Quantum free energy of three oscillators with biquadratic couplings at T = 1/2

With ħ and Boltzmann's constant 1, H = (p_x² + p_y² + p_z²)/2 + V on the whole of space, and V = (1/2)x² + 2y² + z² + (1/8)x²y² + (1/8)y²z² + (1/8)x²z². Bound F = −T ln Z, where Z = tr e^(−H/T).

Bounds are rounded outwards (lower ones down, upper ones up), and the gaps between them come from the printed numbers.

Take a Gaussian state centred at 0 with covariances [5/8, 0, 0; 0, 1/4, 0; 0, 0, 3/8] in position and [2/3, 0, 0; 0, 10/9, 0; 0, 0, 7/9] in momentum. By Wick, ⟨x²y²⟩ = 5/32, ⟨x²z²⟩ = 15/64, ⟨y²z²⟩ = 3/32, ⟨x²⟩ = 5/8, ⟨y²⟩ = 1/4 and ⟨z²⟩ = 3/8, so ⟨H⟩ = 23/18 + 5/256 + 15/512 + 3/256 + 5/16 + 1/2 + 3/8 = 11639/4608. The covariances' product has eigenvalues (n + ½)² = 5/18, 7/24, 5/12, and those Bose occupations give the entropy S = Σ[(n + 1)ln(n + 1) − n ln n] ≈ 0.7309. Any state has ⟨H⟩ − TS ≥ F (Gibbs–Bogoliubov), so F ≤ 2.1604.

Oscillator states |n,m,l⟩ of frequencies 1, 2 and 3/2 have ⟨H⟩ = (1/16)nm + (1/12)nl + (1/24)ml + (103/96)n + (197/96)m + (71/48)l + 433/192, whose lowest values are 2.255, 3.328, 3.734, 4.307, 4.401, 4.891, 5.214. By Peierls's inequality their Boltzmann factors sum to at most Z, so all those with n, m, l ≤ 9 together give F ≤ 2.1588.

From below, V = (1/2)x² + 2y² + z² + P with P = (1/8)(xy)² + (1/8)(yz)² + (1/8)(xz)² ≥ 0. Dropping P lowers every level, and leaves a harmonic well with floor 0 and ω² = 1, 2, 4. The floor plus Σ T ln(2 sinh(ω/2T)), about 0.42729 + 0.67664 + 0.99076, gives F ≥ 2.0946.

Now keep P, and let Π project on the harmonic well's states of few quanta. The levels of ΠHΠ bound F from above. Replacing P by the smaller PΠ(ΠPΠ)⁻¹ΠP (Bazley–Fox) bounds it from below, and changes only finitely many harmonic levels, so the rest sum exactly. Gaps are relative to the estimated mean energy above V's minimum, Δ ≈ 2.51.
quanta | states | F ≥ | F ≤ | gap/Δ | time
1 | 4 | 2.150 | 2.172 | 0.88% | <0.01 s
2 | 10 | 2.1543 | 2.1592 | 0.20% | <0.01 s
3 | 20 | 2.1552 | 2.1567 | 0.060% | 0.01 s
4 | 35 | 2.15543 | 2.15580 | 0.015% | 0.02 s
6 | 84 | 2.155486 | 2.155508 | 0.00088% | 0.07 s
8 | 165 | 2.1554887 | 2.1554902 | 6.0×10⁻⁵% | 0.2 s
11 | 364 | 2.1554889 | 2.1554890 | 4.0×10⁻⁶% | 0.8 s
With 10 states the first levels lie in [2.2530, 2.2536], [3.31, 3.34], [3.72, 3.74], [4.300, 4.310], [4.38, 4.41], [4.86, 4.91], [5.19, 5.22].

These are the bounds on F over a range of temperatures, with each simple method's parameters chosen anew.
T | harmonic: F ≥ | 364 states | Gaussian: F ≤ | Peierls: F ≤
1 | 1.324 | [1.447, 1.448] | 1.461 | 1.458
1/2 | 2.094 | [2.155, 2.156] | 2.161 | 2.159
1/4 | 2.201 | [2.248, 2.249] | 2.254 | 2.252
1/8 | 2.207 | [2.253, 2.254] | 2.256 | 2.255